A lower bound worked in full for HAlBH, (4e, 4o)

The model geometry is planar Cs, with these bond lengths in Å: Al–B 2.05; B–H1 1.21; Al–H2 1.60. Angles: H1–B–Al 141°, H2–Al–B 129°. Dihedral: H1–B–Al–H2 180°. H is the Coulomb Hamiltonian of 4 electrons in the 4 natural orbitals of a ¹A′ CASSCF/cc-pVDZ solution, with 8 inner orbitals (7 a′, 1 a″) kept full.

Orbitals (Cs labels; main atomic weights):
1 (a′): σ(B–H1); H1 1s 48%, B 2p 32%
2 (a′): σ(Al–B); B 2s 42%, B 2p 29%
3 (a″): B 2pπ
4 (a′): σ*(B–H1); H1 1s 50%, B 2p 27%

With E_pq = Σ_σ a†_pσ a_qσ, and leaving out the constant energy of the nuclei and inner orbitals, H = Σ h_pq E_pq + ½ Σ (pq|rs)(E_pq E_rs − δ_qr E_ps). The integrals below, rounded to whole millihartrees (mEh), define this finite model, whose lower bounds say nothing about the continuum. Those not related to them by permutation symmetry are zero.
h₁₁ = −1845, h₂₂ = −1545, h₃₃ = −1363, h₄₄ = −1083, h₁₂ = −80, h₁₄ = −88, h₂₄ = −36
(11|11) = 633, (22|22) = 487, (33|33) = 494, (44|44) = 646, (11|22) = 312, (11|33) = 356, (11|44) = 613, (22|33) = 457, (22|44) = 339, (33|44) = 376
(12|12) = 7, (13|13) = 13, (14|14) = 147, (23|23) = 88, (24|24) = 22, (34|34) = 15
(11|12) = 2, (11|14) = −42, (11|24) = 46, (12|14) = 19, (12|22) = 1, (12|24) = 7, (12|33) = 12, (12|44) = −1, (13|23) = 17, (13|34) = 13, (14|22) = 67, (14|24) = −13, (14|33) = 78, (14|44) = −62, (22|24) = −34, (23|34) = 10, (24|33) = −11, (24|44) = 43

Enclose its lowest singlet energy E by a trial state and a certificate short enough to check.

Energy bounds are rounded outwards (lower ones down, upper ones up), and floors on eigenvalues and the certificate's constant are rounded down. Gaps come from the printed energies.

The determinant Φ with occupations |2200⟩ has E₀ = 2h₁₁ + 2h₂₂ + (11|11) + (22|22) + 4(11|22) − 2(12|12) = −4426. These orthogonal functions have its spin:
E₃₂²Φ/2, with coupling to Φ (23|23) = 88, lies −2h₂₂ + 2h₃₃ − (22|22) + (33|33) − 4(11|22) + 4(11|33) + 2(12|12) − 2(13|13) = 535 above it
E₄₁²Φ/2, with coupling to Φ (14|14) = 147, lies −2h₁₁ + 2h₄₄ − (11|11) + (44|44) − 4(11|22) + 4(22|44) + 2(12|12) − 2(24|24) = 1615 above it
E₄₁E₄₂Φ, with squared norm 2 and coupling to Φ 2(14|24) = −26
E₃₁²E₄₂²Φ/4, with coupling to Φ 0
On Φ and these, H − E₀ has the lower triangle [0; 88, 535; 147, 0, 1615; −26, 0, 136, 3140; 0, 147, 88, −34, 2148]. The coefficients 1, −0.16, −0.09, 0.01, 0.01 give E ≤ −4426 − 28.7141/1.034 ≤ −4453.76. Full CI, which is numerically exact, gives E ≤ −4454.222, so the correlation energy E₀ − E is 28.222 mEh.

On 4 electrons, H is a sum over pairs of K = (h + h′)/3 + v, where h and h′ act on the pair's two electrons and v is their repulsion. A singlet has on average 3 singlet and 3 triplet pairs. Each costs at least K's lowest eigenvalue for its spin (the D condition). The normalized pair 11 has 2×(−1845)/3 + 633 = −597.0, and 12 has (−1845 − 1545)/3 + 312 ± 7. Here are K's blocks, as rounded lower triangles, each with a floor on its eigenvalues that was proved by exact elimination.
Singlet 11, 12, 14, 22, 24, 33, 44: [−597.0; −34.9, −811.0; −100.9, 53.0, −216.0; 7.0, −36.3, 9.9, −543.0; 26.9, 44.7, −40.7, −65.1, −515.0; 13.0, 24.0, 18.4, 88.0, 14.1, −414.7; 147.0, −18.4, −129.2, 22.0, 43.8, 15.0, −76.0] ≥ −831.8
Singlet 13, 23, 34: [−700.3; 2.3, −424.3; 61.7, −13.0, −424.3] ≥ −713.6
Triplet 12, 14, 24: [−825.0; 15.0, −510.0; −30.7, −14.7, −559.0] ≥ −829.1
Triplet 13, 23, 34: [−726.3; −31.7, −600.3; −35.7, 33.0, −454.3] ≥ −736.6
So E ≥ −3×831.8 − 3×829.1 = −4982.7, a gap of 1873% of the correlation energy.

Holes give the Q condition. The full shell has the Fock elements F₁₁ = −1845 + 633 + 2×312 − 7 + 2×356 − 13 + 2×613 − 147 = 1183, F₂₂ = −1545 + 487 + 2×312 − 7 + 2×457 − 88 + 2×339 − 22 = 1041, F₃₃ = −1363 + 494 + 2×356 − 13 + 2×457 − 88 + 2×376 − 15 = 1393, F₄₄ = −1083 + 646 + 2×613 − 147 + 2×339 − 22 + 2×376 − 15 = 2035, F₁₂ = −59, F₁₄ = 78 and F₂₄ = 14, and the energy tr(h + F) = −184. Its 4 holes have −F for h and the same repulsion, and form 3 singlet and 3 triplet pairs.
Singlet 11, 12, 14, 22, 24, 33, 44: [−155.7; 30.6, −422.3; −96.2, 60.3, −312.7; 7.0, 29.2, 9.9, −207.0; 26.9, 48.0, 5.7, −54.7, −664.3; 13.0, 24.0, 18.4, 88.0, 14.1, −434.7; 147.0, −18.4, −124.5, 22.0, 54.2, 15.0, −710.7] ≥ −793.5
Singlet 13, 23, 34: [−489.7; 48.7, −266.3; 65.0, −5.7, −751.7] ≥ −767.6
Triplet 12, 14, 24: [−436.3; 22.3, −606.7; −34.0, 31.7, −708.3] ≥ −722.7
Triplet 13, 23, 34: [−515.7; 14.7, −442.3; −39.0, 25.7, −781.7] ≥ −789.5
So E ≥ −184 − 3×793.5 − 3×789.5 = −4933.0, a gap of 1696%.

Subtracting squares first does better. Let γ_pq = ⟨E_pq⟩ and Γ_pq,rs = Σ_στ ⟨a†_pσ a†_qτ a_sτ a_rσ⟩ = Γ_qp,sr = Γ_rs,pq in a real state, so that ⟨H⟩ = Σ h_pq γ_pq + ½ Σ (pr|qs) Γ_pq,rs. ‖B‖² is ⟨B†B⟩ summed over any spin components, P†_pq = a†_p↑a†_q↓ + a†_q↑a†_p↓ (one term if p = q), and σ_pq = a†_p σ a_q with Pauli's matrices.
s₁ = ‖P†₁₁ − 0.53P†₁₄ + 0.1P†₄₄‖² = 1.5718 − 1.2809γ₁₁ − 0.2909γ₄₄ + 1.166γ₁₄ + 0.5Γ₁₁,₁₁ + 0.2809Γ₁₄,₁₄ + 0.2809Γ₁₄,₄₁ + 0.005Γ₄₄,₄₄ − 1.06Γ₁₁,₁₄ + 0.1Γ₁₁,₄₄ − 0.106Γ₁₄,₄₄
s₂ = ‖σ₁₂ + 0.67σ₂₂‖² = 4.3467γ₂₂ − 2Γ₁₂,₁₂ − Γ₁₂,₂₁ − 1.3467Γ₂₂,₂₂ − 4.02Γ₁₂,₂₂
s₃ = ‖P†₂₂ + 0.22P†₁₂ + 0.17P†₃₃ + 0.06P†₁₄‖² = 1.1329 − 0.052γ₁₁ − 1.0484γ₂₂ − 0.0289γ₃₃ − 0.0036γ₄₄ − 0.44γ₁₂ − 0.0264γ₂₄ + 0.0484Γ₁₂,₁₂ + 0.0484Γ₁₂,₂₁ + 0.0036Γ₁₄,₁₄ + 0.0036Γ₁₄,₄₁ + 0.5Γ₂₂,₂₂ + 0.01445Γ₃₃,₃₃ + 0.0264Γ₁₂,₁₄ + 0.44Γ₁₂,₂₂ + 0.0748Γ₁₂,₃₃ + 0.0264Γ₁₂,₄₁ + 0.12Γ₁₄,₂₂ + 0.0204Γ₁₄,₃₃ + 0.17Γ₂₂,₃₃
s₄ = ‖σ₂₂ + 0.69σ₂₄‖² = 3γ₂₂ + 1.4283γ₄₄ + 4.14γ₂₄ − 3Γ₂₂,₂₂ − 0.9522Γ₂₄,₂₄ − 0.4761Γ₂₄,₄₂ − 4.14Γ₂₂,₂₄
s₅ = ‖P†₁₄ + 0.39P†₁₂ − 0.15P†₂₂ − 0.01P†₃₃‖² = 2.3268 − 1.1521γ₁₁ − 0.1746γ₂₂ − 0.0001γ₃₃ − γ₄₄ + 0.117γ₁₂ − 0.78γ₂₄ + 0.1521Γ₁₂,₁₂ + 0.1521Γ₁₂,₂₁ + Γ₁₄,₁₄ + Γ₁₄,₄₁ + 0.01125Γ₂₂,₂₂ + 0.00005Γ₃₃,₃₃ + 0.78Γ₁₂,₁₄ − 0.117Γ₁₂,₂₂ − 0.0078Γ₁₂,₃₃ + 0.78Γ₁₂,₄₁ − 0.3Γ₁₄,₂₂ − 0.02Γ₁₄,₃₃ + 0.0015Γ₂₂,₃₃
s₆ = ‖P†₁₁ + 0.19P†₂₂ + 0.11P†₄₄ + 0.07P†₃₃‖² = 1.0531 − γ₁₁ − 0.0361γ₂₂ − 0.0049γ₃₃ − 0.0121γ₄₄ + 0.5Γ₁₁,₁₁ + 0.01805Γ₂₂,₂₂ + 0.00245Γ₃₃,₃₃ + 0.00605Γ₄₄,₄₄ + 0.19Γ₁₁,₂₂ + 0.07Γ₁₁,₃₃ + 0.11Γ₁₁,₄₄ + 0.0133Γ₂₂,₃₃ + 0.0209Γ₂₂,₄₄ + 0.0077Γ₃₃,₄₄
s₇ = ‖E₁₄ − 0.35E₁₂ + 0.23E₂₁ + 0.1E₄₁‖² = 0.0629γ₁₁ + 0.1225γ₂₂ + γ₄₄ − 0.7γ₂₄ + 0.1754Γ₁₂,₂₁ + 1.01Γ₁₄,₄₁ − 0.161Γ₁₁,₂₂ + 0.39Γ₁₁,₂₄ + 0.2Γ₁₁,₄₄ − 0.654Γ₁₂,₄₁
s₈ = ‖σ₄₄‖² = 3γ₄₄ − 3Γ₄₄,₄₄
s₉ = ‖E₂₄ + 0.29E₂₁‖² = 0.0841γ₁₁ + γ₄₄ + 0.58γ₁₄ + 0.0841Γ₁₂,₂₁ + Γ₂₄,₄₂ + 0.58Γ₁₂,₂₄
s₁₀ = ‖E₂₃ + 0.78E₁₃ + 0.18E₃₂‖² = 0.0324γ₂₂ + 1.6084γ₃₃ + 0.6084Γ₁₃,₃₁ + 1.0324Γ₂₃,₃₂ + 0.2808Γ₁₂,₃₃ + 1.56Γ₁₃,₃₂ + 0.36Γ₂₂,₃₃

In ⟨H⟩ − 181s₁ − 36.1s₂ − 344s₃ − 18.4s₄ − 93s₅ − 79s₆ − 68s₇ − 113.2s₈ − 23.5s₉ − 14s₁₀, these coefficients change:
constant: −1.5718×181 − 1.1329×344 − 2.3268×93 − 1.0531×79 ≥ −973.81
γ₁₁: −1845 + 1.2809×181 + 0.052×344 + 1.1521×93 + 79 − 0.0629×68 − 0.0841×23.5 ≈ −1415.38
γ₂₂: −1545 − 4.3467×36.1 + 1.0484×344 − 3×18.4 + 0.1746×93 + 0.0361×79 − 0.1225×68 − 0.0324×14 ≈ −1386.16
γ₃₃: −1363 + 0.0289×344 + 0.0001×93 + 0.0049×79 − 1.6084×14 ≈ −1375.18
γ₄₄: −1083 + 0.2909×181 + 0.0036×344 − 1.4283×18.4 + 93 + 0.0121×79 − 68 − 3×113.2 − 23.5 ≈ −1392.53
γ₁₂: −160 + 0.44×344 − 0.117×93 ≈ −19.52
γ₁₄: −176 − 1.166×181 − 0.58×23.5 ≈ −400.68
γ₂₄: −72 + 0.0264×344 − 4.14×18.4 + 0.78×93 + 0.7×68 ≈ −18.95
Γ₁₁,₁₁: 316.5 − 0.5×181 − 0.5×79 = 186.5
Γ₁₂,₁₂: 312 + 2×36.1 − 0.0484×344 − 0.1521×93 ≈ 353.41
Γ₁₂,₂₁: 7 + 36.1 − 0.0484×344 − 0.1521×93 − 0.1754×68 − 0.0841×23.5 ≈ −1.6
Γ₁₃,₃₁: 13 − 0.6084×14 ≈ 4.48
Γ₁₄,₁₄: 613 − 0.2809×181 − 0.0036×344 − 93 ≈ 467.92
Γ₁₄,₄₁: 147 − 0.2809×181 − 0.0036×344 − 93 − 1.01×68 ≈ −66.76
Γ₂₂,₂₂: 243.5 + 1.3467×36.1 − 0.5×344 + 3×18.4 − 0.01125×93 − 0.01805×79 ≈ 172.84
Γ₂₃,₃₂: 88 − 1.0324×14 ≈ 73.55
Γ₂₄,₂₄: 339 + 0.9522×18.4 ≈ 356.52
Γ₂₄,₄₂: 22 + 0.4761×18.4 − 23.5 ≈ 7.26
Γ₃₃,₃₃: 247 − 0.01445×344 − 0.00005×93 − 0.00245×79 ≈ 241.83
Γ₄₄,₄₄: 323 − 0.005×181 − 0.00605×79 + 3×113.2 ≈ 661.22
Γ₁₁,₁₄: −84 + 1.06×181 = 107.86
Γ₁₁,₂₂: 7 − 0.19×79 + 0.161×68 ≈ 2.94
Γ₁₁,₂₄: 38 − 0.39×68 = 11.48
Γ₁₁,₃₃: 13 − 0.07×79 = 7.47
Γ₁₁,₄₄: 147 − 0.1×181 − 0.11×79 − 0.2×68 = 106.61
Γ₁₂,₁₄: 92 − 0.0264×344 − 0.78×93 ≈ 10.38
Γ₁₂,₂₂: 2 + 4.02×36.1 − 0.44×344 + 0.117×93 ≈ 6.64
Γ₁₂,₂₄: 14 − 0.58×23.5 = 0.37
Γ₁₂,₃₃: 34 − 0.0748×344 + 0.0078×93 − 0.2808×14 ≈ 5.06
Γ₁₂,₄₁: 38 − 0.0264×344 − 0.78×93 + 0.654×68 ≈ 0.85
Γ₁₃,₃₂: 34 − 1.56×14 = 12.16
Γ₁₄,₂₂: 14 − 0.12×344 + 0.3×93 = 0.62
Γ₁₄,₃₃: 26 − 0.0204×344 + 0.02×93 ≈ 20.84
Γ₁₄,₄₄: −124 + 0.106×181 ≈ −104.81
Γ₂₂,₂₄: −68 + 4.14×18.4 ≈ 8.18
Γ₂₂,₃₃: 88 − 0.17×344 − 0.0015×93 − 0.0133×79 − 0.36×14 ≈ 23.29
Γ₂₂,₄₄: 22 − 0.0209×79 ≈ 20.35
Γ₃₃,₄₄: 15 − 0.0077×79 ≈ 14.39
Sharing each, unrounded, among its equal moments gives new integrals, and a new K.
Singlet 11, 12, 14, 22, 24, 33, 44: [−570.58; −1.77, −582.04; −18.17, 2.46, −534.81; 2.94, 0.10, 0.44, −578.42; 8.12, 0.41, −17.25, 1.31, −562.45; 7.47, 3.58, 14.74, 23.29, 14.14, −433.12; 106.61, −18.38, −168.55, 20.35, 56.34, 14.39, 394.08] ≥ −582.65
Singlet 13, 23, 34: [−569.70; 14.83, −389.90; 24.22, −4.16, −531.57] ≥ −582.66
Triplet 12, 14, 24: [−578.84; 1.60, −401.29; −0.04, 8.75, −576.97] ≥ −578.87
Triplet 13, 23, 34: [−578.67; 2.67, −536.99; 1.78, 24.16, −561.57] ≥ −578.86
So E ≥ −973.81 − 3×582.66 − 3×578.87 = −4458.40, a gap of 15%, and with the short trial state −4458.40 ≤ E ≤ −4453.76.

What each square buys, with the weights optimized afresh each time:
square | E ≥ with those up to it | E ≥ with all but it
s₁ | −4769 | −4557.6
s₂ | −4721 | −4683
s₃ | −4532.3 | −4628.5
s₄ | −4513.4 | −4511.7
s₅ | −4491.0 | −4502.0
s₆ | −4484.3 | −4486.6
s₇ | −4471.8 | −4476.8
s₈ | −4463.5 | −4470.5
s₉ | −4461.8 | −4463.2
s₁₀ | −4458.2 | −4461.8

A semidefinite program over all squares of aa, a†a† and a†a (DQG) certifies −4454.702 (a gap of 1.7%, in 0.05 s). Adding T1 and T2′, the sums of two squares of cubic operators whose three-electron terms cancel, gives −4454.223 (exact but for rounding).